Weighted clusters for the spin-1 bilinear-biquadratic model on the ruby lattice, J = (1, 1), b = −1

Spins 1 sit on the infinite ruby lattice (3.4.6.4). Its 2D cell has six sites (A1 to A6), and A4(0,1) is A4 shifted by (0,1) cells. Each cell's twelve bonds form two symmetry classes:
class 1, J₁ = 1: A1–A3, A1–A6, A2–A4, A2–A5, A3–A6, A4–A5 (making triangles)
class 2, J₂ = 1: A1–A2, A1–A4(0,1), A2–A3(−1,0), A3–A5(0,1), A4–A6(−1,0), A5–A6 (making hexagons)
H = Σ J [Sᵢ·Sⱼ + b (Sᵢ·Sⱼ)²] counts each bond once, with b = −1 and ħ = 1. Bound the ground-state energy per site, e.

Bounds are rounded outwards (lower ones down, upper ones up). Unless stated otherwise, gaps and percentages come from the printed numbers.

Let c₁, c₂ be the means of ⟨S·S⟩ over each class and q₁, q₂ those of ⟨(S·S)²⟩ over each class. Then e = c₁ + c₂ − q₁ − q₂. One bond has S·S = −2, −1, 1 at total spin 0, 1, 2, with levels −6, −2, 0. Term by term, e ≥ −2 × 6 = −12.0000.

Any state bounds e from above. These repeat a unit along the given cell vectors, perhaps with commuting or disjoint gates on top, so that interval arithmetic can evaluate them on the infinite lattice.
optimized unit | repeated by | e ≤
18 unentangled spins | (1,1) (1,−2) | −5.0869
two 9-site clusters | (1,1) (1,−2) | −5.6343
two 9-site and one 6-site cluster joined by eight 3-site gates | (2,−4) (1,0) | −5.8983

For Anderson's cluster bound, spread one cell's total couplings, 6 for c₁, 6 for c₂, −6 for q₁ and −6 for q₂, over the matching terms in a cluster, to make an operator W. Averaged over its symmetry copies, ⟨W⟩ = 6e in the ground state, so e ≥ λ/6 for its lowest eigenvalue λ. The weights can be tuned, and other terms added with weights that cancel over equivalent places, since neither changes that average. These are five of 33 clusters tried with tuned weights, each the best trade-off of bound and simplicity in its size range, except IV, picked as a weaker contrast:
I, A1 with its four neighbours: A1, A3, A6, A2, A4(0,1)
II, a square with two of its six neighbours: A1, A2, A5, A6, A3, A4
III, A1 with two of its four neighbours and five further sites: A1, A3, A6, A2(1,0), A4(1,0), A5(1,0), A5, A5(0,1)
IV, a square with four of its six neighbours: A1, A2, A5, A6, A3(−1,0), A3(0,−1), A4(1,0), A4(0,1)
V, a square with its six neighbours: A1, A2, A5, A6, A3, A4, A3(−1,0), A3(0,−1), A4(1,0), A4(0,1)

The table has certified lower bounds on e, with the number of free weights in brackets. The gap is from a row's best bound to the best trial state's energy, relative to 3.2316, that state's depth below the infinite-temperature energy −8/3.
cluster | sites | bonds by class | equal weights | tuned weights | added pair terms | added four-site terms | gap | seconds
I | 5 | 3+2 | −7.3024 | −6.5159 (2) | none free | none free | 19% | 0.1
II | 6 | 6+2 | −7.8157 | −7.7565 (2) | none free | none free | 58% | 0.4
III | 8 | 6+4 | −6.7330 | −6.4602 (8) | −6.4546 (14) | −6.4491 (28) | 17% | 2
IV | 8 | 2+6 | −8.0181 | −7.9331 (2) | none free | none free | 63% | 0.4
V | 10 | 6+6 | −6.7236 | −6.4083 (4) | −6.3941 (8) | not run | 15% | 10
On V, tuned weights close 38% of the gap from −6.7236 and added pair terms 1.7%. The 5 sites of I beat the 8 of IV by 1.4172.

Number the sites of V from 1 to 10. Each row's terms share its weight evenly.
for | terms | equal weight | mean in a ground state of that W | tuned weight
c₁ | 1–4, 2–3 | 2 | 0.030 | 1.6
c₁ | 1–5, 2–6, 3–6, 4–5 | 4 | −0.855 | 4.4
c₂ | 1–2, 3–4 | 2 | −0.698 | 3.4
c₂ | 1–10, 2–7, 3–8, 4–9 | 4 | −1.601 | 2.6
q₁ | 1–4, 2–3 | −2 | 1.490 | −3.7
q₁ | 1–5, 2–6, 3–6, 4–5 | −4 | 2.297 | −2.3
q₂ | 1–2, 3–4 | −2 | 1.962 | −2.8
q₂ | 1–10, 2–7, 3–8, 4–9 | −4 | 3.272 | −3.2
Equal weights let q₂ be 1.962 on 1–2 but 3.272 on the equivalent 1–10. Tuning gives these two terms the weights −1.4 and −0.80, and both means become 2.665 in a mixture of the tuned W's lowest states. For total Sᶻ = 0, 1, 2, 3, 4, W's lowest levels are −38.4513, −38.1053, −37.8627, −37.0615, −36.4940, and no other sector goes below the least of them. With these rounded weights, interval Cholesky factorization proves W ≥ −38.4513, so e ≥ −6.4086. The table's −6.4083 comes from a separate certificate, with the weights tuned to seven decimals.

That optimum still tells apart operators that the lattice makes equivalent. Added terms equalize the sets (a), (b) and (c) in turn, each the best of up to four tried, using three of the four further free weights.
set | added terms | mean just before its turn | weight
(a) | S·S on 1–6, 2–5, 3–5, 4–6 | 0.382 | 1.9
(a) | S·S on 1–9, 2–8, 3–7, 4–10 | 0.305 | −1.9
(b) | (S·S)² on 1–6, 2–5, 3–5, 4–6 | 1.341 | 2
(b) | (S·S)² on 1–9, 2–8, 3–7, 4–10 | 1.308 | −2
(c) | (S·S)² on 1–3, 2–4 | 1.315 | −0.8
(c) | (S·S)² on 5–9, 5–10, 6–7, 6–8 | 1.377 | 0.8
The eight earlier weights are now 2, 4, 4.2, 1.8, −2.7, −3.3, −2.3, −3.7. With this rounding, W ≥ −38.3659, so e ≥ −6.3944, a gain of 0.0142. With unrounded weights, the three steps bring 41%, 30% and 29% of the gain. The table's −6.3941 comes from a separate certificate, with all eight free weights tuned to seven decimals.

The best lower bound is the table's entry for V with added pair terms, whose certificate isn't printed. So −6.3941 ≤ e ≤ −5.8983, which is 0.8114 to 1.3072 below the unentangled state's −5.0869. Diagonalizing 12 sites with periods (1,0) (1,−2) gives an uncertified −6.1162.
uncertified mean | optimum of cluster V | best trial state | difference × coefficient in e
c₁ | −0.5379 | −0.4726 | 0.0653
c₂ | −1.2444 | −1.1304 | 0.1140
q₁ | 1.9474 | 1.8823 | 0.0651
q₂ | 2.6643 | 2.4131 | 0.2512
The last column adds up to 0.4956, which differs from cluster V's gap of 0.4958 owing to rounding.

Retuning cluster III, without added terms, at other values of b gives these bounds, beside its uncertified means:
b | e ≥ | c₁ | c₂ | q₁ | q₂
−1.75 | −10.0212 | −0.53 | −1.11 | 2.12 | 2.67
−1.5 | −8.8258 | −0.53 | −1.15 | 2.09 | 2.67
−1.25 | −7.6379 | −0.53 | −1.19 | 2.06 | 2.68
−0.75 | −5.2972 | −0.54 | −1.29 | 1.94 | 2.67
−0.5 | −4.1573 | −0.56 | −1.35 | 1.85 | 2.65
0 | −2.0147 | −0.66 | −1.36 | 1.61 | 2.45
Used as a trial state at another b, the original ground state has energy e + (q₁ + q₂)(b + 1), which can't be below that row's bound. Since e ≤ −5.8983, b = 0 gives q₁ + q₂ ≥ (−2.0147 + 5.8983)/1 ≥ 3.883 and b = −1.75 gives q₁ + q₂ ≤ (−10.0212 + 5.8983)/(−0.75) ≤ 5.498.